Three different atoms in a one-dimensional trap

Atoms A, B and C of masses 1, 3 and 2 move on a continuous line, each in a harmonic trap with ħ = ω = 1. Pairs repel by gδ(x − x′), with g(AB) = 10, g(AC) = 2 and g(BC) = 0.5. E is the second level of even parity of the internal motion, without the centre of mass's ½.

Bounds are rounded outwards (lower ones down, upper ones up). Gaps come from the printed numbers.

In mass-scaled coordinates this is a plane oscillator, where a pair of reduced mass μ makes a δ line of strength γ = g√μ: 10√(3/4) = 8.6603 for AB, 2√(2/3) = 1.6330 for AC and 0.5√(6/5) = 0.54772 for BC. Each ordering fills a wedge of angle φ, with cos²φ = (3/4) × (2/3)/1² = 1/2 (45.00°) for BAC, cos²φ = (3/4) × (6/5)/3² = 1/10 (71.57°) for ABC and cos²φ = (2/3) × (6/5)/2² = 1/5 (63.43°) for ACB. Free levels are 1, 3, 3, 3, 5, 5, 5, 5, …, and hard cores on all three pairs give 1 + 180°/63.43° in ACB, so 3 ≤ E ≤ 3.838.

In the free states with (2, 0), (1, 1) and (0, 2) quanta along and across AB, √π V = 8.6603 × [[1, 0, 0], [0, 0, 0], [0, 0, 1/2]] + 1.6330 × [[3/8, 0.1768, 3/8], [0.1768, 3/4, 0.1768], [3/8, 0.1768, 3/8]] + 0.54772 × [[83/200, 0.1485, 27/200], [0.1485, 27/100, −0.3606], [27/200, −0.3606, 163/200]] ≈ [[9.500, 0.370, 0.686], [0.370, 1.373, 0.091], [0.686, 0.091, 5.389]], with eigenvalues 1.355, 5.278 and 9.629, so first order estimates 3 + 1.355/√π = 3.764.

Weinstein weakens each line by letting it act on only n Hermite modes. With G their free resolvent, each negative eigenvalue of 1/γ + G(ε) is a level lifted above ε. Take ε = 3.12 and the mode exp(−x²/2), which leaves 2.62 for the motion across. On one line G = Γ(−1.06)/2Γ(−0.56) = −2.2708. Between lines √π G = Σⱼ C(2j, j) 4⁻ʲ cos²ʲφ/(2j + 1 − ε):
AB and AC: −1/2.12 − (1/4)/0.12 + (3/32)/1.88 + (5/128)/3.88 + (35/2048)/5.88 + …, so the whole series gives G = −1.4052
AB and BC: −1/2.12 − (1/20)/0.12 + (3/800)/1.88 + (1/3200)/3.88 + 2.73×10⁻⁵/5.88 + …, so G = −0.5000
AC and BC: −1/2.12 − (1/10)/0.12 + (3/200)/1.88 + (1/400)/3.88 + (7/16000)/5.88 + …, so G = −0.7314.
On AB, AC and BC, 1/γ + G = [[0.1155 − 2.2708, −1.4052, −0.5000], [−1.4052, 0.6124 − 2.2708, −0.7314], [−0.5000, −0.7314, 1.8257 − 2.2708]], with eigenvalues −3.57, −0.612 and −0.079. Of four free levels under 3.12, one can stay, so E ≥ 3.12. At 3.17, [[−1.454, −1.052, −0.425], [−1.052, −0.957, −0.587], [−0.425, −0.587, 0.257]] lifts two of four, too few.

Rayleigh–Ritz with polynomials in each wedge's polar coordinates gives upper bounds. Gaps are relative to the shift from 3, about 0.413.
n | trial functions | lower | upper | gap | time
1 | hard cores | 3.12 | 3.84 | 174% | 0.12 s
2 | 19 | 3.412 | 3.435 | 5.6% | 0.14 s
4 | 61 | 3.413194 | 3.413282 | 0.021% | 0.17 s
8 | 127 | 3.413246 | 3.413259 | 0.0031% | 0.24 s
16 | 271 | 3.4132552 | 3.4132586 | 0.00082% | 0.50 s
32 | 433 | 3.4132574 | 3.4132586 | 0.00029% | 1.2 s
So 3.4132574 ≤ E ≤ 3.4132586. Eight modes give 3.120 without AB (whose trial ⟨V⟩ is 0.010), 3.076 without AC (whose trial ⟨V⟩ is 0.175) and 3.410 without BC (whose trial ⟨V⟩ is 0.002).

The same methods enclose the other low levels of this symmetry.
level | free | bounds (lower at n = 8) | all cores hard
lowest | 1 | [2.4087, 2.4098] | 1 + 180°/71.57° ≈ 3.515 in ABC
third | 3 | [4.18790, 4.18821] | 1 + 180°/45.00° ≈ 5.000 in BAC
fourth | 3 | [4.3315, 4.3342] | 3 + 180°/71.57° ≈ 5.515 in ABC
fifth | 5 | [5.153563, 5.153574] | 3 + 180°/63.43° ≈ 5.838 in ACB
sixth | 5 | [5.384632, 5.384666] | 1 + 360°/71.57° ≈ 6.030 in ABC

Scaling all couplings:
g(AB), g(AC), g(BC) | lower at n = 16 | upper
1, 0.2, 0.05 | 3.0721079 | 3.0721080
5, 1, 0.25 | 3.2791110 | 3.2791128
20, 4, 1 | 3.5262352 | 3.5262402
100, 20, 5 | 3.6928297 | 3.6928374